Raising a lower bound with T1 and T2 operators, a few at a time: 6 electrons in 6 orbitals of the molecule C=C=NBN

The molecule C₂H₅BN₂ (SMILES C=C=NBN, with its heavy atoms numbered from the left). Bond lengths in Å: C2–N3 1.19; N3–B 1.39; C1–H7 1.07. We keep 6 electrons in 6 localized RHF/6-31G* orbitals, and freeze the other 30. Filled in the mean field: 1 = σ(N3–B), 2 = σ(C1–H7), 3 = π(C2–N3). Empty: 4 = π*(C2–N3), 5 = σ*(C1–H7), 6 = σ*(N3–B).

Let a_p and b_p remove an up and a down electron from orbital p, and E_pq = a_p†a_q + b_p†b_q. Then H = Σ h_pq E_pq + ½ Σ (pq|rs) (E_pq E_rs − δ_qr E_ps) is defined by these rounded integrals, with h_pq = h_qp and (pq|rs) = (qp|rs) = (rs|pq). Any others are set to zero. That can drop small repulsion integrals, apart from their mean field, which we add to h. With that and the rounding, this H is only a model of the active space. Energies are in millihartree.
h11 = −2938, h22 = −2109, h33 = −2400, h44 = −1912, h55 = −1185, h66 = −1446, h12 = −3, h13 = −3, h16 = −336, h23 = 26, h24 = 26, h25 = −82, h34 = 254, h35 = −36, h36 = −6, h45 = 109, h46 = −13, h56 = −7
(11|11) = 787, (11|22) = 158, (11|33) = 489, (11|44) = 437, (11|55) = 156, (11|66) = 635, (22|22) = 686, (22|33) = 214, (22|44) = 266, (22|55) = 641, (22|66) = 142, (33|33) = 536, (33|44) = 510, (33|55) = 211, (33|66) = 404, (44|44) = 553, (44|55) = 261, (44|66) = 361, (55|55) = 650, (55|66) = 141, (66|66) = 583
(13|13) = 40, (14|14) = 36, (16|16) = 132, (24|24) = 13, (25|25) = 154, (34|34) = 142, (36|36) = 14, (45|45) = 6, (46|46) = 15
(11|16) = 116, (11|24) = −20, (11|25) = 14, (11|34) = −160, (11|35) = 22, (11|45) = −11, (22|16) = 15, (22|23) = 17, (22|24) = 58, (22|25) = 5, (22|34) = 49, (22|35) = −19, (22|45) = 21, (33|16) = 104, (33|23) = −8, (33|24) = −27, (33|25) = 24, (33|34) = −63, (33|35) = 22, (33|36) = 6, (33|45) = −5, (44|16) = 96, (44|23) = −14, (44|24) = −29, (44|25) = 40, (44|34) = 9, (44|35) = 16, (44|36) = 5, (55|16) = 15, (55|23) = 16, (55|24) = 51, (55|25) = −13, (55|34) = 47, (55|35) = −21, (55|45) = 19, (66|16) = 49, (66|24) = −16, (66|25) = 12, (66|34) = −125, (66|35) = 18, (66|45) = −9
(13|14) = −36, (13|36) = 16, (13|46) = −20, (14|36) = −16, (14|46) = 20, (16|24) = −5, (16|34) = −53, (16|35) = 6, (23|24) = 5, (23|25) = −9, (23|34) = −11, (25|34) = 11, (25|35) = 8, (25|45) = 21, (34|35) = −9, (34|45) = 10, (36|46) = −13

E₀ is the lowest energy of this finite-basis H for 6 electrons with total spin 0. ⟨H⟩ is linear in the moments γ_pq = ⟨E_pq⟩ and Γ(pq|rs) = ⟨E_pq E_rs⟩ − δ_qr γ_ps, the spin-free one- and two-electron reduced density matrices (RDMs). As H is real, we can take the state to be real, with γ_pq = γ_qp and Γ(pq|rs) = Γ(rs|pq) = Γ(qp|sr). Minimizing ⟨H⟩ over all values of the moments that meet a chosen set of necessary conditions is a semidefinite program, and gives a lower bound (the variational 2-RDM method, or bootstrap).

Our operators are the excitations E_pq, the triplet excitations M_pq = √6 b_p†a_q, the singlet pairs S_pq = b_q a_p + b_p a_q, the triplet pairs T_pq = √6 a_q a_p, the hole pairs S† and T†, and c_p = √2 a_p and c†. The square roots only clear fractions. Averaging a state over all directions of its spin leaves γ and Γ unchanged, so we always do so, for trial states too. Then γ and Γ determine the averages of our operators' products, through ⟨a_p†a_q⟩ = γ_pq/2, ⟨a_p†b_r†b_s a_q⟩ = [2Γ(pq|rs) + Γ(ps|rq)]/6 and ⟨a_p†a_r†a_s a_q⟩ = [Γ(pq|rs) − Γ(ps|rq)]/6, and the same with a and b exchanged.

The N-representability conditions that we impose are:
- Sum rules, two for the number of electrons and one for the total spin: Σ γ_pp = 6, Σ_r Γ(pq|rr) = 5γ_pq and Σ_r Γ(pr|rq) = −γ_pq.
- The square O†O has ⟨O†O⟩ ≥ 0 for every real combination O of the operators in a chosen basis, so that their moment matrix ⟨A†B⟩ is positive semidefinite. It has a block for each type of operator, and the constant 1 counts as type E. Complete blocks give the P (S, T), Q (S†, T†) and G (E, M) conditions.

For a cubic operator O, the three-body terms cancel in the anticommutator {O†, O} = O†O + OO†, which we take as its square. So ⟨{O†, O}⟩ ≥ 0 is one more condition on the same moments (Erdahl). Cubic operators in the basis get blocks of their own, with entries ⟨{A†, B}⟩. The blocks Ec and Ma hold the products E_pq c_r (spin 1/2) and M_pq a_r (spin 3/2), and if complete they give the T2 condition. Sc and Ta hold S_pq c_r (spin 1/2) and T_pq a_r (spin 3/2), and give T1. Not all are independent, as S_pq c_r + S_qr c_p + S_rp c_q = 0.

This H is small enough to diagonalize, so we do that first. To make a trial state, we take the main kets of the exact lowest state, and optimize and round their amplitudes. This trial state, which we don't normalize, gives an upper bound. In its kets, pq creates the singlet pair a_p†b_q† + a_q†b_p†, and pp creates a_p†b_p†.
ψ = 1000|11 22 33⟩ − 146|11 22 44⟩ − 86|11 33 55⟩ − 53|22 33 66⟩ + 18|11 22 34⟩ + 18|11 22 45⟩ − 15|22 33 44⟩ − 14|13 22 46⟩ + 13|16 22 34⟩ + 12|11 44 55⟩ + 9|22 44 66⟩ + 7|11 23 55⟩ − 6|11 33 44⟩ − 5|11 22 66⟩ + 5|11 33 45⟩ + 5|33 55 66⟩ − 4|11 22 35⟩ − 4|11 25 34⟩ − 4|16 22 33⟩ + 3|11 25 44⟩ − 3|16 22 35⟩ − 2|11 22 55⟩ + 2|11 24 33⟩ + 2|11 24 35⟩ − 2|11 24 55⟩ − 2|11 25 33⟩ − 2|11 34 55⟩ + 2|16 24 33⟩ − |11 22 46⟩ − |11 35 44⟩ + |13 22 56⟩ + |13 46 55⟩ − |16 22 44⟩ − |16 34 55⟩ − |22 45 66⟩ + |33 44 55⟩
Its energy is U ≈ −9567.667, and its correlation energy, counted from its first ket, is 47. The orbitals hold 1.99, 1.98, 1.95, 0.05, 0.02 and 0.01 electrons. By the gap we mean U minus the lower bound, and by a gain or loss a rise or fall of the lower bound. We also use E₀ to judge our progress and decide when to stop.

We start with every linear and quadratic operator in the basis. The bound is then −9569.310.

At each step we look for single operators or small groups that would rule out the current minimizer, and shortlist them, mainly by cheap estimates that use ψ. We try each candidate by solving again, and keep the one that raises the bound most per operator. Those that we show or work through are picked afterwards: the winner, and a sample that favours large gains and violations. Choices are made before rounding, and ties or very near ties are broken arbitrarily. Gains, losses and computed bounds follow from the rounded gaps, so a very small gain or loss shows as zero. Moments, matrix entries, weights and other diagnostics are each rounded from unrounded values, so they can disagree in the last digits, or show as zero when small. Numbers are computed in floating point unless they are called proved. Proved bounds are rounded outwards, and the windows between them come from the printed numbers, as do percentages. By the minimizer we mean the optimal moments, taken near their analytic centre if they aren't unique.

The dual solution is a certificate: it writes ⟨H⟩ as the bound plus nonnegative terms, such as weighted squares. A term's slack is its value in ψ, so the slacks add up to the gap and show where the bound, or ψ, falls short. In a tight certificate, an operator's square can therefore have a large weight only if the operator nearly annihilates ψ. A certificate's split into squares isn't unique, so squares that we quote in different places can come from different splits. If a square averages to −v at the minimizer, forcing it up to zero should raise the bound by about kv²/2, where k is its stiffness. A new operator often gains more than that, since it allows other squares too. One extra solve gives the stiffness of every square: 1/k = gᵀ(∇²Φ)⁻¹g, where g is the gradient of that average with respect to the independent moments, and Φ = −μ Σ log det is the interior-point solver's barrier, summed over the blocks and scalar inequalities, at the central path's point with μ = gap/200.

Step 1. The gap is 1.643. We try 31 candidates, and show 9.
Slack in each block or other part of the certificate, leaving out any that rounds to zero: E 1.04, M 0.30, S 0.13, S† 0.11, T 0.04, T† 0.02.
add | lowest eigenvector of the enlarged matrix | eigenvalue −v | eigenvector's square in ψ | k | kv²/2 | gain
E32c5 | E32c5 | −0.00064 | 0.0021 | 9500 | 0.002 | 0.002
E41c6 | E41c6 | −0.0040 | 0.0011 | 17000 | 0.14 | 0.119
M34a6, M43a6, M63a4 | 0.9 M63a4 + 0.5 M43a6 − 0.07 M34a6 | −0.0048 | 0.0023 | 8800 | 0.10 | 0.078
M41a6 | M41a6 | −0.0045 | 0.0015 | 9500 | 0.10 | 0.084
S13c4, S33c6 | S13c4 − 0.2 S33c6 | −0.0023 | 0.0022 | 26000 | 0.069 | 0.048
S36c1 | S36c1 | −0.0046 | 0.00007 | 8800 | 0.093 | 0.074
S45c2 | S45c2 | −0.00055 | 0.0028 | 7700 | 0.001 | 0.001
T13a6 | T13a6 | −0.0041 | 0 | 12000 | 0.10 | 0.106
T24a5 | T24a5 | −0.0041 | 0 | 12000 | 0.10 | 0.106
We keep E41c6, which takes two electrons from σ(N3–B) and σ*(N3–B) and puts one into π*(C2–N3).

Step 2. The gap is 1.524. We try 29 candidates, and show 10.
Terms with most slack, taking at most one from each block: the square of E46 + 0.67 E13 − 0.44 E31 + 0.36 + … with weight 101 has 0.36; the square of M11 + 0.73 M66 + 0.49 M44 + 0.47 M33 + … with weight 127 has 0.15; the square of S34 − 0.9 S16 − 0.43 S66 + 0.1 S35 + … with weight 22 has 0.08.
For A = M11a4 and B = M13a6,
⟨{A†, A}⟩ = 3γ11 − 3Γ(11|11) − Γ(11|44) − 2Γ(14|41) = 0.0054
⟨{A†, B}⟩ = Γ(13|46) − Γ(16|43) = 0.0341, ⟨{B†, B}⟩ = 3γ11 − 2Γ(11|33) − 2Γ(11|66) − Γ(13|31) − Γ(16|61) + Γ(33|66) − Γ(36|63) = 0.149
So O = A − 0.2B has ⟨{O†, O}⟩ = −0.0023, against 0.0018 in ψ.
Adding M11a4 and M13a6 would give the enlarged matrix the lowest eigenvalue −0.0022, whose eigenvector's square has stiffness 55000, which suggests a gain of 0.13. They gain 0.130, though neither helps alone.
Other candidates:
add | eigenvector | −v | in ψ | k | kv²/2 | gain
E14c6 | E41c6 + 0.02 E14c6 | −0.0016 | 0.00031 | 120000 | 0.15 | 0.116
E46c1 | 0.9 E41c6 − 0.3 E46c1 | −0.00048 | 0.0021 | 92000 | 0.011 | 0.020
M11a3, M41a6 | 0.8 M41a6 + 0.6 M11a3 | −0.0035 | 0.00028 | 29000 | 0.18 | 0.154
M11a3, M41a6, M61a4 | 0.7 M11a3 + 0.7 M41a6 − 0.07 M61a4 | −0.0042 | 0.00034 | 32000 | 0.28 | 0.245
S15c6 | S15c6 | −0.00041 | 0.0031 | 3500 | <0.001 | 0.001
S34c6, S66c1 | 0.9 S66c1 + 0.4 S34c6 | −0.0036 | 0.0010 | 26000 | 0.17 | 0.129
T13a4 | T13a4 | −0.00057 | 0.00049 | 20000 | 0.003 | 0.005
T13a6 | T13a6 | −0.00032 | 0 | 33000 | 0.002 | 0.003
T25a6 | T25a6 | −0.00057 | 0.00049 | 20000 | 0.003 | 0.005
We keep E14c6, which takes two electrons from π*(C2–N3) and σ*(N3–B) and puts one into σ(N3–B). To see why E41c6 and E14c6 go together, note that (E41c6)†|22 33 44⟩ = (E14c6)†|11 22 33⟩. These kets have amplitudes −15 and 1000 in ψ, so they cancel in the adjoint of E41c6 + 0.015 E14c6. Its square averages to 0.00020 in ψ, against 0.0011 for E41c6 alone. The new certificate has E14c6 in the square of E41c6 + 0.018 E14c6, with weight 92, and its cross terms with E14c6 supply 6.6 of the coefficient 36 of Γ(14|14) in ⟨H⟩.

Step 3. The gap is 1.408. We try 31 candidates, and show 11.
(a) The minimizer has Γ(44|66) = 0.0057 (0.0025 in ψ) and Γ(14|63) = 0.0014 (0.0000 in ψ; coefficient −32 in ⟨H⟩, counting every term with this moment). For A = E41c6, B = E63c6 and C = E14c6,
⟨{A†, A}⟩ = 2γ44 + Γ(11|66) + 2Γ(14|41) − Γ(44|66) = 0.0013
⟨{A†, B}⟩ = 2Γ(14|63) = 0.0029, ⟨{B†, B}⟩ = 2γ66 + Γ(33|66) + 2Γ(36|63) − Γ(66|66) = 0.008
⟨{A†, C}⟩ = 2Γ(14|14) = −0.070, ⟨{B†, C}⟩ = 2Γ(14|36) = 0.00, ⟨{C†, C}⟩ = 2γ11 − Γ(11|66) + 2Γ(14|41) + Γ(44|66) = 3.90
So O = A − 0.3B + 0.02C has ⟨{O†, O}⟩ = −0.0010, against 0.0010 in ψ.
Adding E63c6 would give eigenvalue −0.00090 and stiffness 280000, so we expect 0.11. It gains 0.087.
(b) The minimizer has Γ(44|66) = 0.0057 (0.0025 in ψ) and Γ(14|63) = 0.0014 (0.0000 in ψ; coefficient −32 in ⟨H⟩). For A = M11a3, B = M41a6 and C = M61a4,
⟨{A†, A}⟩ = 3γ11 − 3Γ(11|11) − Γ(11|33) − 2Γ(13|31) = 0.0024
⟨{A†, B}⟩ = −Γ(13|64) − 2Γ(14|63) = −0.0046, ⟨{B†, B}⟩ = 3γ44 − 2Γ(11|44) + Γ(11|66) − Γ(14|41) − Γ(16|61) − 2Γ(44|66) − Γ(46|64) = 0.0006
⟨{A†, C}⟩ = −Γ(13|46) − 2Γ(16|43) = 0.017, ⟨{B†, C}⟩ = −3Γ(46|46) = −0.003, ⟨{C†, C}⟩ = 3γ66 + Γ(11|44) − 2Γ(11|66) − Γ(14|41) − Γ(16|61) − 2Γ(44|66) − Γ(46|64) = 0.14
So O = A + B − 0.1C has ⟨{O†, O}⟩ = −0.0076, against 0.00072 in ψ.
Adding M11a3, M41a6 and M61a4 would give eigenvalue −0.0038 and stiffness 33000, so we expect 0.24. They gain 0.196, though none of them helps alone.
(c) For A = E15c2,
⟨{A†, A}⟩ = 2γ11 − Γ(11|22) + 2Γ(15|51) + Γ(22|55) = −0.0016
So O = A has ⟨{O†, O}⟩ = −0.0016, against 0.00042 in ψ.
Adding E15c2 would give eigenvalue −0.0016 and stiffness 11000, so we expect 0.014. It gains 0.015.
Gains from other candidates: E31c1, E46c1 and E63c6 → 0.198; M11a3 and M41a6 → 0.143; M11a4, M13a6 and M31a6 → 0.222; M11a6 → 0.005; M21a6 → 0.000; S66c1 → 0.017; T15a6 → 0.000; T25a6 → 0.017.
We keep E63c6, which takes two electrons from π(C2–N3) and σ*(N3–B) and puts one into σ*(N3–B).

Step 4. The gap is 1.321. We try 31 candidates, and show 6.
The minimizer has Γ(44|66) = 0.0055 (0.0025 in ψ) and Γ(14|63) = 0.0012 (0.0000 in ψ; coefficient −32 in ⟨H⟩). For A = E41c6, B = E63c6, C = E61c4 and D = E14c6,
⟨{A†, A}⟩ = 2γ44 + Γ(11|66) + 2Γ(14|41) − Γ(44|66) = 0.00198
⟨{A†, B}⟩ = 2Γ(14|63) = 0.00241, ⟨{B†, B}⟩ = 2γ66 + Γ(33|66) + 2Γ(36|63) − Γ(66|66) = 0.0087
⟨{A†, C}⟩ = −Γ(46|46) = −0.0015, ⟨{B†, C}⟩ = Γ(13|46) = 0.0171, ⟨{C†, C}⟩ = 2γ66 + Γ(11|44) + 2Γ(16|61) − Γ(44|66) = 0.102
⟨{A†, D}⟩ = 2Γ(14|14) = −0.0698, ⟨{B†, D}⟩ = 2Γ(14|36) = 0.006, ⟨{C†, D}⟩ = −Γ(16|16) = 0.114, ⟨{D†, D}⟩ = 2γ11 − Γ(11|66) + 2Γ(14|41) + Γ(44|66) = 3.90
So O = A − 0.4B + 0.06C + 0.02D has ⟨{O†, O}⟩ = −0.00024, against 0.0011 in ψ.
Adding E61c4 would give eigenvalue −0.00025 and stiffness 410000, so we expect 0.013. It gains 0.023.
Other candidates:
add | eigenvector | −v | in ψ | k | kv²/2 | gain
E15c2 | E15c2 | −0.0021 | 0.00042 | 11000 | 0.024 | 0.024
E66c3 | 0.7 E41c6 − 0.6 E63c6 − 0.3 E66c3 + … | −0.0010 | 0.00065 | 130000 | 0.065 | 0.101
S25c6 | S25c6 | −0.00039 | 0.00081 | 41000 | 0.003 | 0.004
S46c1, S66c3 | S46c1 − 0.2 S66c3 | −0.0031 | 0.0013 | 26000 | 0.12 | 0.104
T23a5 | T23a5 | −0.0016 | 0.00001 | 28000 | 0.036 | 0.035
We keep E66c3, which takes two electrons from π(C2–N3) and σ*(N3–B) and puts one into σ*(N3–B). The new certificate has E66c3 in the square of E41c6 − 0.6 E63c6 − 0.27 E66c3 + …, with weight 98.

Step 5. The gap is 1.220. We try 30 candidates, and show 7.
The off-diagonal moments that lower the minimizer's energy most, relative to ψ, are Γ(16|16) = −0.114 (−0.106 in ψ; coefficient 132 in ⟨H⟩), Γ(11|34) = 0.0617 (0.0592 in ψ; coefficient −320 in ⟨H⟩), Γ(34|34) = −0.290 (−0.285 in ψ; coefficient 142 in ⟨H⟩) and Γ(22|24) = −0.001 (0.004 in ψ; coefficient 116 in ⟨H⟩).
The minimizer has Γ(16|61) = 0.00134 (0.00103 in ψ; coefficient 132 in ⟨H⟩). For A = M11a6 and B = M31a4,
⟨{A†, A}⟩ = 3γ11 − 3Γ(11|11) − Γ(11|66) − 2Γ(16|61) = −0.0001
⟨{A†, B}⟩ = −2Γ(13|46) − Γ(16|43) = −0.017, ⟨{B†, B}⟩ = 3γ33 − 2Γ(11|33) + Γ(11|44) − Γ(13|31) − Γ(14|41) − 2Γ(33|44) − Γ(34|43) = 0.14
So O = A + 0.1B has ⟨{O†, O}⟩ = −0.0021, against 0.00045 in ψ.
Adding M11a6 and M31a4 would give eigenvalue −0.0020 and stiffness 70000, so we expect 0.14. They gain 0.116, and separately they gain 0.000 and 0.000.
Other candidates:
add | eigenvector | −v | in ψ | k | kv²/2 | gain
E12c5 | E12c5 | −0.00062 | 0.00046 | 12000 | 0.002 | 0.003
E46c1 | 0.7 E41c6 − 0.5 E63c6 − 0.3 E46c1 − 0.3 E66c3 + … | −0.00061 | 0.0011 | 71000 | 0.013 | 0.027
E64c1 | 0.8 E41c6 − 0.6 E63c6 − 0.2 E66c3 − 0.07 E64c1 + … | −0.00032 | 0.00049 | 490000 | 0.025 | 0.032
M11a6, M31a4, M33a6 | 0.9 M11a6 − 0.3 M33a6 + 0.2 M31a4 | −0.0026 | 0.0012 | 31000 | 0.10 | 0.117
S46c1, S66c3 | S46c1 − 0.2 S66c3 | −0.0030 | 0.0013 | 24000 | 0.11 | 0.078
T13a4 | T13a4 | −0.0015 | 0.00049 | 18000 | 0.020 | 0.017
We keep M11a6 and M31a4. Since M31a4 takes an electron from the nearly empty π*(C2–N3), and its adjoint puts an electron into the nearly full σ(N3–B), both nearly annihilate ψ, and its square averages to only 0.14 there. The new certificate has M31a4 in the square of M11a6 + 0.12 M31a4, with weight 88, and its cross terms with M31a4 supply −21 of the coefficient −106 of Γ(16|43) in ⟨H⟩.

Step 6. The gap is 1.104. We try 30 candidates, and show 5.
Terms with most slack: the square of E34 + 0.91 E22 + 0.9 E55 − 3.33 + … with weight 91 has 0.22; the square of S22† + 0.51 S11† − 0.13 S13† + 0.11 S33† + … with weight 117 has 0.07; the square of E41c6 − 0.64 E63c6 − 0.3 E66c3 + … with weight 75 has 0.06.
Gains from some candidates: E15c2 → 0.009; E31c1 and E46c1 → 0.065; E46c1 → 0.012; E61c4 → 0.035; M41a4 and M44a6 → 0.063.
A larger group can help where its members can't. So when progress is slow, we may also add many of a block's operators at once, and repeatedly drop those that the certificate needs least. Of the groups along the way that are small enough for one step (never over 14) and keep over 15% of the gain that the pruning starts with, we take the one that gains most per operator. Blocks that are hardly violated or lack fewer than four operators are left out. A dash means that the operators added gain too little to be worth pruning, or that pruning left no such group. In blocks Ec, Ma and Sc the pruning starts from only 64 of the missing operators.
block | lowest eigenvalue if complete | missing operators | gain from all | group left by pruning | its gain | per operator
Ec | −0.0077 | 212 | 1.052 | E11c1, E16c1, E31c3, E33c1, E34c6, E36c4, E44c1, E44c6, E46c3, E46c4, E64c3, E66c1 | 0.095 | 0.0079
Ma | −0.0075 | 88 | 0.820 | M14a6, M31a6, M34a5, M41a6, M43a4, M61a4 | 0.165 | 0.028
Sc | −0.0076 | 90 | 0.854 | S11c3, S11c4, S13c6, S33c1, S36c1, S44c1, S46c1, S66c1, S66c3, S66c4 | 0.358 | 0.036
Ta | −0.0023 | 20 | 0.053 | – | – | –
We keep S11c3, S11c4, S13c6, S33c1, S36c1, S44c1, S46c1, S66c1, S66c3 and S66c4.

Step 7. The gap is 0.746. We try 31 candidates, and show 14.
Terms with most slack: the square of E34 + 0.56 E22 + 0.56 E55 − 1.33 + … with weight 249 has 0.14; the square of S22† + 0.2 S11† + 0.11 S25† + 0.09 S55† + … with weight 139 has 0.06.
(a) The minimizer has Γ(11|35) = −0.019 (−0.014 in ψ; coefficient 44 in ⟨H⟩). For A = S36c1 and B = S15c6,
⟨{A†, A}⟩ = 4 − 2γ11 − 2γ33 − 2γ66 + Γ(11|33) + Γ(11|66) + 2Γ(33|66) + 2Γ(36|63) = 0.00006
⟨{A†, B}⟩ = γ35 − Γ(11|35) − Γ(13|51) − Γ(35|66) − Γ(36|65) = 0.00108, ⟨{B†, B}⟩ = 4 − 2γ11 − 2γ55 − 2γ66 + 2Γ(11|55) + Γ(11|66) + 2Γ(15|51) + Γ(55|66) = 0.0024
So O = A − 0.4B has ⟨{O†, O}⟩ = −0.00042, against 0.00056 in ψ.
Adding S15c6 would give eigenvalue −0.0020 and stiffness 1800, so we expect 0.004. It gains 0.003.
(b) The minimizer has γ44 = 0.0471 (0.0457 in ψ) and Γ(46|64) = 0.0004 (0.0010 in ψ; coefficient 15 in ⟨H⟩). For A = S46c1, B = S16c5, C = S66c3 and D = S11c3,
⟨{A†, A}⟩ = 4 − 2γ11 − 2γ44 − 2γ66 + Γ(11|44) + Γ(11|66) + 2Γ(44|66) + 2Γ(46|64) = 0.00739
⟨{A†, B}⟩ = γ45 + Γ(14|51) − Γ(45|66) − Γ(46|65) = −0.00061, ⟨{B†, B}⟩ = 4 − 2γ11 − 2γ55 − 2γ66 + Γ(11|55) + 2Γ(11|66) + 2Γ(16|61) + Γ(55|66) = 0.0077
⟨{A†, C}⟩ = 2Γ(13|46) = 0.0341, ⟨{B†, C}⟩ = 2Γ(16|53) = 0.0055, ⟨{C†, C}⟩ = 8 − 4γ33 − 8γ66 + 4Γ(33|66) + 4Γ(66|66) = 0.198
⟨{A†, D}⟩ = −2Γ(14|36) − 2Γ(16|34) = −0.175, ⟨{B†, D}⟩ = 2Γ(16|35) = −0.033, ⟨{C†, D}⟩ = 4Γ(16|16) = −0.426, ⟨{D†, D}⟩ = 8 − 8γ11 − 4γ33 + 4Γ(11|11) + 4Γ(11|33) = 7.78
So O = A + 0.2B − 0.14C + 0.016D has ⟨{O†, O}⟩ = −0.00043, against 0.00021 in ψ.
Adding S16c5 would give eigenvalue −0.00079 and stiffness 7500, so we expect 0.002. It gains 0.003.
(c) The minimizer has Γ(11|66) = 0.0019 (0.0023 in ψ). For A = S11c6 and B = S33c6,
⟨{A†, A}⟩ = 8 − 8γ11 − 4γ66 + 4Γ(11|11) + 4Γ(11|66) = 0.0006
⟨{A†, B}⟩ = 4Γ(13|13) = 0.022, ⟨{B†, B}⟩ = 8 − 8γ33 − 4γ66 + 4Γ(33|33) + 4Γ(33|66) = 0.19
So O = A − 0.1B has ⟨{O†, O}⟩ = −0.0019, against 0.00007 in ψ.
Adding S11c6 and S33c6 would give eigenvalue −0.0024 and stiffness 28000, so we expect 0.081. They gain 0.068, and separately they gain 0.010 and 0.000.
Gains from other candidates: E61c4 → 0.023; M13a6, M41a6 and M64a6 → 0.015; S11c6 → 0.010; S11c6, S33c6 and S34c1 → 0.079; S22c1 → 0.015; S24c3 → 0.001; S26c1 → 0.005; S34c1 → 0.006; S34c2 → 0.004; S44c3 → 0.031; T24a5 and T34a5 → 0.014.
We keep S11c6 and S33c6. Since S33c6 takes an electron from the nearly empty σ*(N3–B), and its adjoint puts an electron into the nearly full π(C2–N3), both nearly annihilate ψ, and its square averages to only 0.19 there. The new certificate has S33c6 in the square of S11c6 + 0.21 S66c1 − 0.11 S33c6 − 0.09 S44c1 + …, with weight 61, and its cross terms with S33c6 supply 11 of the coefficient 32 of Γ(13|63) in ⟨H⟩.

Step 8. The gap is 0.678. We try 48 candidates, and show 6.
Off the diagonal, the energy is lowered most by Γ(22|24) = 0.000 (0.004 in ψ; coefficient 116 in ⟨H⟩), Γ(24|24) = −0.032 (−0.012 in ψ; coefficient 13 in ⟨H⟩), Γ(34|34) = −0.2866 (−0.2848 in ψ; coefficient 142 in ⟨H⟩) and Γ(16|34) = 0.0807 (0.0784 in ψ; coefficient −106 in ⟨H⟩).
Gains from some candidates: M41a3 → 0.009; S14c3 → 0.015; S34c1 → 0.011; S45c6 → 0.018; S56c1 → 0.009; T12a6 and T13a6 → 0.015.
We again add many operators at once and prune them. In blocks Ec, Ma and Sc the pruning starts from only 64 of the missing operators.
block | lowest eigenvalue if complete | missing operators | gain from all | group left by pruning | its gain | per operator
Ec | −0.012 | 212 | 0.626 | E11c2, E22c2, E22c3, E22c4, E22c5, E23c2, E23c4, E24c2, E24c3, E25c2, E25c5, E33c2, E44c2, E66c2 | 0.045 | 0.0032
Ma | −0.0069 | 88 | 0.416 | M13a6, M22a4, M22a5, M23a4, M23a5, M31a6, M32a4, M32a5, M42a3, M42a5, M54a5 | 0.147 | 0.013
Sc | −0.0090 | 78 | 0.428 | S22c4, S22c5, S33c4, S55c4 | 0.101 | 0.025
Ta | −0.0029 | 20 | 0.052 | T12a6, T13a6, T14a6 | 0.024 | 0.0080
We keep S22c4, S22c5, S33c4 and S55c4.

Step 9. The gap is 0.577. We try 29 candidates, and show 7.
Gains from some candidates: M31a3 → 0.012; S13c4 → 0.010; S14c3 → 0.015; S23c4 → 0.009; S23c5 → 0.020; S45c6 → 0.019; S56c1 → 0.004.
We again add many operators at once and prune them. In blocks Ec, Ma and Sc the pruning starts from only 64 of the missing operators.
block | lowest eigenvalue if complete | missing operators | gain from all | group left by pruning | its gain | per operator
Ec | −0.0079 | 212 | 0.525 | E11c2, E11c3, E13c1, E22c2, E22c3, E22c4, E23c2, E23c4, E24c2, E24c3, E25c5, E33c2, E44c2, E55c2 | 0.046 | 0.0033
Ma | −0.0063 | 88 | 0.321 | M13a6, M14a6, M22a5, M23a4, M31a6, M34a5, M41a6, M42a5, M43a4, M43a5, M52a4, M52a5, M61a4, M63a6 | 0.087 | 0.0062
Sc | −0.0077 | 74 | 0.327 | S14c6, S26c1, S33c2, S33c5, S34c1, S44c2, S44c3, S44c5, S55c2 | 0.129 | 0.014
Ta | −0.0031 | 20 | 0.068 | T12a6, T13a6, T14a6 | 0.032 | 0.011
We keep S23c5, which takes three electrons from σ(C1–H7), π(C2–N3) and σ*(C1–H7).

Step 10. The gap is 0.557. We try 31 candidates, and show 10.
Slack by part: E 0.28, M 0.09, S 0.04, S† 0.04, T 0.01, T† 0.01, Ec 0.02, Ma 0.01, Sc 0.06.
Terms with most slack: the square of E34 + 0.69 E55 + 0.69 E22 − 1.41 + … with weight 238 has 0.13; the square of M66 + 0.94 M11 + 0.88 M44 + 0.81 M33 + … with weight 129 has 0.041.
add | eigenvector | −v | in ψ | k | kv²/2 | gain
M41a3 | M11a6 + 0.2 M31a4 − 0.017 M41a3 | −0.00021 | 0.00011 | 320000 | 0.007 | 0.006
S16c4 | 0.7 S16c4 + 0.6 S46c1 + 0.3 S13c6 − 0.1 S36c1 + … | −0.00031 | 0.000052 | 110000 | 0.005 | 0.011
S26c1 | 0.7 S46c1 + 0.5 S36c1 + 0.5 S26c1 + 0.1 S13c6 + … | −0.0020 | 0.00055 | 2700 | 0.005 | 0.005
S34c1 | 0.7 S66c1 − 0.7 S34c1 − 0.2 S44c1 − 0.1 S11c6 + … | −0.0013 | 0.00072 | 12000 | 0.010 | 0.015
S45c2 | 0.8 S22c5 − 0.5 S33c4 − 0.2 S45c2 + 0.2 S23c5 + … | −0.00026 | 0.00040 | 95000 | 0.003 | 0.006
S45c6 | S11c6 − 0.1 S33c6 − 0.04 S66c1 + 0.012 S45c6 + … | −0.00053 | 0.00028 | 71000 | 0.010 | 0.017
S56c1 | 0.7 S56c1 − 0.6 S46c1 + 0.4 S36c1 + 0.1 S66c1 + … | −0.0027 | 0.0011 | 1400 | 0.005 | 0.004
T14a6 | T14a6 | −0.00067 | 0.000006 | 49000 | 0.011 | 0.011
T23a4, T24a5, T34a5 | 0.8 T24a5 − 0.4 T34a5 + 0.4 T23a4 | −0.0022 | 0.00061 | 5300 | 0.013 | 0.012
T23a5 | T23a5 | −0.00067 | 0.000006 | 49000 | 0.011 | 0.011
We keep S45c6, which takes three electrons from π*(C2–N3), σ*(C1–H7) and σ*(N3–B).

Step 11. The gap is 0.540. We try 31 candidates, and show 8.
add | eigenvector | −v | in ψ | k | kv²/2 | gain
E61c4 | 0.9 E41c6 − 0.4 E63c6 − 0.2 E66c3 + 0.05 E61c4 + … | −0.00011 | 0.00015 | 780000 | 0.005 | 0.007
M31a3 | 0.9 M11a6 + 0.4 M31a3 + 0.1 M31a4 | −0.00039 | 0.00055 | 81000 | 0.006 | 0.010
S14c3 | 0.8 S14c3 + 0.5 S66c1 − 0.2 S44c1 − 0.08 S46c1 + … | −0.0011 | 0.00033 | 24000 | 0.015 | 0.017
S16c4 | 0.7 S16c4 + 0.6 S46c1 + 0.3 S13c6 − 0.1 S36c1 + … | −0.00035 | 0.000048 | 100000 | 0.006 | 0.014
S22c1 | 0.9 S66c1 − 0.3 S44c1 + 0.07 S46c1 − 0.006 S22c1 + … | −0.00029 | 0.00024 | 110000 | 0.005 | 0.008
S24c5 | 0.8 S22c5 + 0.5 S24c5 − 0.4 S33c4 + 0.2 S23c5 + … | −0.00051 | 0.00032 | 21000 | 0.003 | 0.006
S26c1 | 0.6 S36c1 + 0.6 S46c1 + 0.5 S26c1 − 0.08 S66c3 + … | −0.0021 | 0.00059 | 2400 | 0.005 | 0.005
T23a5 | T23a5 | −0.00057 | 0.000006 | 49000 | 0.008 | 0.008
We keep S14c3, which takes three electrons from σ(N3–B), π(C2–N3) and π*(C2–N3). The new certificate has S14c3 in the square of S11c6 − 0.65 S66c1 − 0.64 S14c3 + 0.15 S44c1 + …, with weight 32.

Step 12. The gap is 0.523. We try 51 candidates, and show 7.
add | eigenvector | −v | in ψ | k | kv²/2 | gain
M41a3 | M11a6 + 0.2 M31a4 − 0.018 M41a3 | −0.00024 | 0.00010 | 400000 | 0.012 | 0.010
S14c6 | 0.9 S14c6 − 0.3 S46c1 − 0.2 S13c6 + 0.06 S36c1 + … | −0.00075 | 0.000058 | 34000 | 0.010 | 0.014
S22c1 | 0.9 S66c1 − 0.3 S44c1 + 0.06 S11c6 − 0.007 S22c1 + … | −0.00035 | 0.00027 | 94000 | 0.006 | 0.011
S26c1 | 0.7 S36c1 + 0.5 S46c1 + 0.5 S26c1 − 0.07 S66c3 + … | −0.0014 | 0.00051 | 3000 | 0.003 | 0.007
S56c1 | 0.6 S56c1 − 0.6 S46c1 + 0.5 S36c1 − 0.3 S14c3 + … | −0.0015 | 0.00084 | 1600 | 0.002 | 0.003
T14a6 | T14a6 | −0.00060 | 0.000006 | 46000 | 0.008 | 0.008
T23a5 | T23a5 | −0.00060 | 0.000006 | 46000 | 0.008 | 0.008
We keep S14c6, which takes three electrons from σ(N3–B), π*(C2–N3) and σ*(N3–B).

Step 13. The gap is 0.509. We try 49 candidates, and show 6.
add | eigenvector | −v | in ψ | k | kv²/2 | gain
E15c2 | E15c2 + … | −0.00095 | 0.00042 | 3700 | 0.002 | 0.000
M31a3 | M11a6 + 0.3 M31a3 + 0.1 M31a4 | −0.00022 | 0.00044 | 130000 | 0.003 | 0.003
S12c6 | 0.6 S14c6 − 0.6 S46c1 + 0.4 S12c6 − 0.2 S23c5 + … | −0.00087 | 0.00053 | 3100 | 0.001 | 0.003
S16c5 | 0.7 S36c1 − 0.6 S46c1 − 0.3 S16c5 − 0.2 S14c6 + … | −0.00072 | 0.00044 | 8000 | 0.002 | 0.010
S23c4, S24c5, S25c4, S34c5, S44c3 | 0.5 S24c5 − 0.4 S25c4 + 0.4 S44c3 + 0.4 S23c4 + … | −0.0041 | 0.0014 | 5700 | 0.048 | 0.075
S56c1 | 0.6 S36c1 − 0.5 S46c1 + 0.5 S56c1 + 0.3 S14c6 + … | −0.0021 | 0.00069 | 1700 | 0.004 | 0.005
We keep S23c4, S24c5, S25c4, S34c5 and S44c3.

Step 14. The gap is 0.434. We try 31 candidates, and show 8.
add | eigenvector | −v | in ψ | k | kv²/2 | gain
M22a4 | M22a4 + 0.05 M11a6 + … | −0.00034 | 0.00054 | 40000 | 0.002 | 0.002
S15c6 | 0.5 S14c3 + 0.5 S13c6 + 0.5 S15c6 − 0.4 S14c6 + … | −0.0011 | 0.00067 | 3200 | 0.002 | 0.004
S22c3 | 0.7 S44c3 − 0.5 S24c5 + 0.4 S25c4 + 0.013 S22c3 + … | −0.0011 | 0.00076 | 29000 | 0.018 | 0.012
S35c4, S44c2, S55c3 | 0.7 S44c3 − 0.5 S35c4 + 0.4 S25c4 − 0.2 S24c5 + … | −0.0029 | 0.00072 | 4000 | 0.017 | 0.042
S44c2 | 0.7 S44c3 + 0.5 S25c4 + 0.2 S34c5 − 0.07 S44c2 + … | −0.00065 | 0.00061 | 50000 | 0.011 | 0.016
S55c1 | 0.9 S66c1 − 0.3 S44c1 + 0.1 S14c3 + 0.05 S55c1 + … | −0.00018 | 0.00018 | 200000 | 0.003 | 0.007
S56c1 | 0.6 S14c3 − 0.4 S56c1 + 0.4 S46c1 − 0.3 S36c1 + … | −0.0011 | 0.00065 | 2100 | 0.001 | 0.003
T13a6 | T13a6 | −0.00025 | 0 | 87000 | 0.003 | 0.003
We keep S44c2, which takes three electrons from σ(C1–H7) and π*(C2–N3).

Step 15. The gap is 0.418. We try 31 candidates, and show 8.
Terms with most slack: the square of E34 + 0.56 E55 + 0.55 E22 − 0.95 + … with weight 239 has 0.12; the square of M11 + 0.99 M66 + 0.87 M44 + 0.86 M33 + … with weight 138 has 0.038; the square of S22c5 − 0.64 S33c4 − 0.45 S46c1 + 0.39 S14c6 + … with weight 79 has 0.034.
(a) The minimizer has γ44 = 0.0465 (0.0457 in ψ) and γ55 = 0.01608 (0.01575 in ψ). For A = S24c5, B = S25c4, C = S34c5 and D = S22c3,
⟨{A†, A}⟩ = 4 − 2γ22 − 2γ44 − 2γ55 + 2Γ(22|44) + Γ(22|55) + 2Γ(24|42) + Γ(44|55) = 0.00174
⟨{A†, B}⟩ = −2 + γ22 + γ44 + γ55 − Γ(22|44) − Γ(22|55) − Γ(24|42) − Γ(25|52) + Γ(45|54) = 0.00002, ⟨{B†, B}⟩ = 4 − 2γ22 − 2γ44 − 2γ55 + Γ(22|44) + 2Γ(22|55) + 2Γ(25|52) + Γ(44|55) = 0.00107
⟨{A†, C}⟩ = −2γ23 + 2Γ(23|44) + Γ(23|55) + 2Γ(24|43) = 0.00281, ⟨{B†, C}⟩ = γ23 − Γ(23|44) − Γ(23|55) − Γ(24|43) − Γ(25|53) = −0.00106, ⟨{C†, C}⟩ = 4 − 2γ33 − 2γ44 − 2γ55 + 2Γ(33|44) + Γ(33|55) + 2Γ(34|43) + Γ(44|55) = 0.0088
⟨{A†, D}⟩ = 2Γ(24|35) = 0.057, ⟨{B†, D}⟩ = 2Γ(25|34) = −0.044, ⟨{C†, D}⟩ = −2Γ(24|25) = −0.020, ⟨{D†, D}⟩ = 8 − 8γ22 − 4γ33 + 4Γ(22|22) + 4Γ(22|33) = 7.76
So O = A − 0.8B − 0.4C − 0.01D has ⟨{O†, O}⟩ = −0.00035, against 0.0010 in ψ.
Adding S22c3 would give eigenvalue −0.0011 and stiffness 39000, so we expect 0.024. It gains 0.022.
(b) The minimizer has γ55 = 0.01608 (0.01575 in ψ) and γ45 = −0.0072 (−0.0065 in ψ; coefficient 218 in ⟨H⟩). For A = S55c2, B = S25c4 and C = S44c2,
⟨{A†, A}⟩ = 8 − 4γ22 − 8γ55 + 4Γ(22|55) + 4Γ(55|55) = 0.00059
⟨{A†, B}⟩ = 2γ45 + 2Γ(24|52) − 2Γ(45|55) = −0.00046, ⟨{B†, B}⟩ = 4 − 2γ22 − 2γ44 − 2γ55 + Γ(22|44) + 2Γ(22|55) + 2Γ(25|52) + Γ(44|55) = 0.0011
⟨{A†, C}⟩ = 4Γ(45|45) = 0.0102, ⟨{B†, C}⟩ = 2γ45 − 2Γ(22|45) − 2Γ(24|52) − 2Γ(44|45) = 0.0087, ⟨{C†, C}⟩ = 8 − 4γ22 − 8γ44 + 4Γ(22|44) + 4Γ(44|44) = 0.22
So O = A + 0.7B − 0.07C has ⟨{O†, O}⟩ = −0.00072, against 0.00030 in ψ.
Adding S55c2 would give eigenvalue −0.00085 and stiffness 45000, so we expect 0.016. It gains 0.027.
(c) The minimizer has Γ(24|42) = −0.0447 (−0.0451 in ψ; coefficient 13 in ⟨H⟩). For A = M22a4,
⟨{A†, A}⟩ = 3γ22 − 3Γ(22|22) − Γ(22|44) − 2Γ(24|42) = −0.00027
So O = A has ⟨{O†, O}⟩ = −0.00027, against 0.00054 in ψ.
Adding M22a4 would give eigenvalue −0.00027 and stiffness 45000, so we expect 0.002. It gains 0.002.
Gains from other candidates: S26c5 → 0.002; S34c1 and S56c1 → 0.007; S35c4 and S55c3 → 0.026; S45c3 and S55c3 → 0.026; T24a5 → 0.010.
We keep S55c2, which takes three electrons from σ(C1–H7) and σ*(C1–H7).

In tables, O combines the new operators, and perhaps some already in the basis, so that its square has a negative average at the minimizer.

Steps 16 to 25, showing only what we keep:
step | gap | add | O | ⟨{O†, O}⟩ | in ψ | gain
16 | 0.391 | S22c3 | S24c5 − 0.8 S25c4 − 0.4 S34c5 − 0.04 S22c4 − 0.01 S22c3 | −0.00069 | 0.00093 | 0.016
17 | 0.375 | T12a6, T13a6 | T13a6 + 0.5 T12a6 | −0.0014 | 0.00033 | 0.021
18 | 0.354 | S16c5 | S46c1 + 0.2 S16c5 − 0.14 S66c3 − 0.1 S34c5 + 0.014 S11c3 | −0.00012 | 0.00016 | 0.006
19 | 0.348 | S33c2 | S24c5 + S25c4 − 0.1 S34c5 + 0.07 S44c2 + 0.03 S33c2 | −0.00035 | 0.00016 | 0.008
20 | 0.340 | S55c3 | S24c5 − 0.9 S25c4 + 0.4 S22c5 − 0.2 S34c5 + 0.08 S55c3 + 0.005 S55c4 | −0.000057 | 0.00047 | 0.006
21 | 0.334 | S25c3 | S25c3 + 0.5 S23c5 + 0.5 S55c2 − 0.05 S22c4 − 0.02 S55c3 | −0.00051 | 0.00038 | 0.010
22 | 0.324 | S44c5 | S33c4 + 0.3 S22c5 + 0.2 S23c4 − 0.1 S11c4 + 0.02 S44c5 + 0.006 S55c4 | −0.00028 | 0.00039 | 0.006
23 | 0.318 | S24c3 | S25c3 + 0.3 S24c3 + 0.1 S33c4 − 0.04 S22c4 − 0.02 S55c3 | −0.00020 | 0.00022 | 0.011
24 | 0.307 | S35c4 | S36c1 + 0.5 S35c4 + 0.3 S34c5 + 0.2 S44c3 + 0.05 S55c3 + 0.008 S22c3 | −0.00013 | 0.00023 | 0.008
25 | 0.299 | S15c6 | S14c3 + 0.5 S15c6 + 0.2 S16c5 + 0.01 S33c1 | −0.00020 | 0.00077 | 0.005

Step 26. The gap is 0.294. We try 49 candidates, and show 5.
Terms with most slack: the square of E34 − 0.58 E16 + 0.28 E22 + 0.28 E55 + … with weight 241 has 0.11.
Gains from some candidates: M41a4, M51a4 and M61a6 → 0.004; S11c5 → 0.002; S12c4, S12c5 and S14c5 → 0.005; S33c5 → 0.004; T14a6 → 0.004.
We again add many operators at once and prune them. In blocks Ec and Ma the pruning starts from only 64 of the missing operators.
block | lowest eigenvalue if complete | missing operators | gain from all | group left by pruning | its gain | per operator
Ec | −0.0038 | 212 | 0.242 | – | – | –
Ma | −0.0015 | 88 | 0.058 | M11a3, M13a6, M31a6, M41a6, M61a4, M63a6 | 0.009 | 0.0015
Sc | −0.0017 | 54 | 0.045 | S33c5, S34c1, S44c6 | 0.013 | 0.0043
Ta | −0.0011 | 18 | 0.023 | T23a4, T23a5, T24a5 | 0.009 | 0.0030
We keep S33c5, S34c1 and S44c6.

Steps 27 and 28, showing only what we keep:
step | gap | add | O | ⟨{O†, O}⟩ | in ψ | gain
27 | 0.281 | T14a6 | T14a6 | −0.00012 | 0.000006 | 0.004
28 | 0.277 | S45c1 | S34c1 + 0.37 S33c6 + 0.1 S45c1 + 0.034 S44c6 − 0.02 S33c1 − 0.01 S45c6 | −0.00017 | 0.00083 | 0.005

At steps 17, 25 and 27 we also tried adding many operators at once and pruning them, but got no better small group. At step 18 we also tried adding many operators at once and pruning them. Along the way we also measured S16c5 and S33c2 together, which would have gained 0.014. That is more per operator than our choice, but we passed them over for gaining too little in all. With 49 operators added, the bound is −9567.939 and the gap is 0.272. We stop here, after trying one more step and undoing it, because its best candidate, S35c1, would gain only 0.003. Adding many operators at once and pruning them gives no better small group.

To judge what completing one block would gain, we can add up kv²/2 over the negative eigenvectors that it would have at the last minimizer:
block | lowest eigenvalue | Σ kv²/2 | gain
Ec | −0.0028 | 0.094 | 0.220
Ma | −0.0010 | 0.007 | 0.037
Sc | −0.00071 | 0.003 | 0.026
Ta | −0.00063 | 0.004 | 0.008
Completing every cubic block would leave a gap of 0.052.

The sum-of-squares certificate for the conditions that we chose, rounded to rational numbers and verified in exact arithmetic, proves E₀ ≥ −9567.940. These are some of its main squares:
weight | operator | slack
199 | E34 + 0.15 E43 + 0.12 E55 + 0.14 + … | 0.082
66 | S13c6 − 0.56 S36c1 − 0.53 S44c3 − 0.48 S24c5 + … | 0.007
63 | S22c5 + 0.45 S24c5 − 0.43 S33c4 − 0.31 S46c1 + … | 0.009
59 | S11c6 + 0.53 S34c1 − 0.33 S14c3 + 0.11 S36c1 + … | 0.022
54 | S46c1 − 0.5 S14c6 + 0.38 S44c3 − 0.28 S36c1 + … | 0.005
35 | S33c4 + 0.61 S36c1 + 0.32 S23c5 − 0.31 S24c5 + … | 0.004
Note that E34|11 22 44⟩ = E43|11 22 33⟩. These kets have amplitudes −146 and 1000 in ψ, so they cancel in E34 + 0.15 E43. Its square averages to 0.0054 in ψ, against 0.047 for E34 alone.

With the trial state, we have proved −9567.940 ≤ E₀ ≤ −9567.667, a window of 0.273, or 0.58% of ψ's correlation energy. Our earlier diagonalization gave E₀ ≈ −9567.710, so the lower bound is off by 0.230 and the upper by 0.043.